A two-dimensional donor in a disc with a magnetic field, a flux line and a Robin wall: Temple and Lehmann bounds

In effective atomic units, H = ½(−i∇ + A)² − 2/r acts in the 2D continuum region r < 3, with ∂ψ/∂r = −½ψ at r = 3. The vector potential A_φ = ½r + 0.5/r describes a uniform field B = 1 and a line of 0.5 flux quanta at the centre. States go as e^(imφ). The wave function is regular at r = 0. Enclose E, the second level with m = −2. Levels are counted within that sector.

Bounds, including intermediate ones, are rounded outwards (lower ones down, upper ones up). Gaps and percentages come from the printed numbers.

If E < ρ ≤ E₃, the third level, then (H − E)(H − ρ) ≥ 0. That gives Temple's E ≥ ⟨H⟩ − variance/(ρ − ⟨H⟩) whenever ⟨H⟩ < ρ. Here ½(m/r + A_φ)² = 1.125/r² − 0.75 + 0.125r², so the kinetic energy has angular momentum 3/2. A polynomial with two nodes whose local energy Hψ/ψ is proved to exceed 2.89 shows that E₃ does too. Rounding down, take ρ = 2.8.

Put r = 3x and write the radial function as r^(3/2) f(x). On 0 < x < 1,
  Hf = [−4x f″ − 16f′ − (48 + 54x − 81x³)f]/(72x).
The measure is x⁴ dx, and f needs f′(1) = −3f(1). The first three basis functions are
  f₁ = 4 − 3x,  Hf₁ = −2/x − 1 + (9/4)x + (9/2)x² − (27/8)x³
  f₂ = 5x − 4x²,  Hf₂ = −(10/9)/x − 10/9 − (13/12)x + 3x² + (45/8)x³ − (9/2)x⁴
  f₃ = 6x² − 5x³,  Hf₃ = −10/3 + x − (7/6)x² + (15/4)x³ + (27/4)x⁴ − (45/8)x⁵
i, j | ⟨fᵢ, fⱼ⟩ | ⟨fᵢ, Hfⱼ⟩ | ⟨Hfᵢ, Hfⱼ⟩
1, 1 | 17/35 | −17/70 | 21061/73920
1, 2 | 17/42 | −89/560 | 11419/47520
2, 2 | 22/63 | −215/2376 | 1554281/7076160
1, 3 | 29/84 | −659/6160 | 1257847/5765760
2, 3 | 11/36 | −1577/33264 | 11344349/51891840
3, 3 | 3/11 | −97/12012 | 886711/3706560

The 2×2 secular equation 538560ε² + 9520ε − 305737 = 0 has roots −0.76234 and 0.74467 (rounded up), so E ≤ 0.74467. Lehmann's vector, which maximizes the Temple bound, is near
  f = 3f₁ − 4f₂ = 12 − 29x + 16x²,
  Hf = −(14/9)/x + 13/9 + (133/12)x + (3/2)x² − (261/8)x³ + 18x⁴,
with ⟨H⟩ = 1879/2541 ≈ 0.739 and variance 0.7274. Subtracting 0.7274/2.061 ≈ 0.353 gives E ≥ 0.386.
The 3×3 secular equation ε³ − 2.99046ε² − 1.38805ε + 1.29677 ≈ 0 has roots −0.79647, 0.49452 and 3.2925 (rounded up), so E ≤ 0.49452. Lehmann's vector is near
  f = 13f₁ − 26f₂ + 11f₃ = 52 − 169x + 170x² − 55x³,
  Hf = (26/9)/x − 187/9 + (821/12)x − (97/3)x² − (1191/8)x³ + (765/4)x⁴ − (495/8)x⁵,
with ⟨H⟩ = 276401/537108 ≈ 0.5146 and variance 0.06007. Subtracting 0.06007/2.285 ≈ 0.0263 gives E ≥ 0.4883.

More polynomials close the gap, which is given relative to Δ = E₃ − E ≈ 2.40:
functions | Ritz upper | Temple with Ritz's vector | Lehmann lower | gap/Δ | seconds
2 | 0.75 | 0.37 | 0.38 | 0.15 | 0.002
3 | 0.4946 | 0.4774 | 0.4887 | 0.0025 | 0.003
4 | 0.4921 | 0.4844 | 0.4887 | 0.0014 | 0.004
5 | 0.49088 | 0.49024 | 0.49061 | 1.1e-4 | 0.006
7 | 0.4908174 | 0.4908127 | 0.4908141 | 1.4e-6 | 0.009
9 | 0.4908171851 | 0.4908171746 | 0.4908171781 | 2.9e-9 | 0.02

At ρ = 2.8, raising the lower bound from 0.4887 to 0.4908171781 closes 36% of the 3-function gap.

Local-energy bounds on the lowest level at five values of m:
m | lower | upper
1 | 0.7023 | 0.7024
0 | −1.6632 | −1.6631
−1 | −2.1632 | −2.1631
−2 | −0.7977 | −0.7976
−3 | −0.5175 | −0.5174
So E lies above the lowest levels of m = 0, −1, −2 and −3, and below every level of m = 1.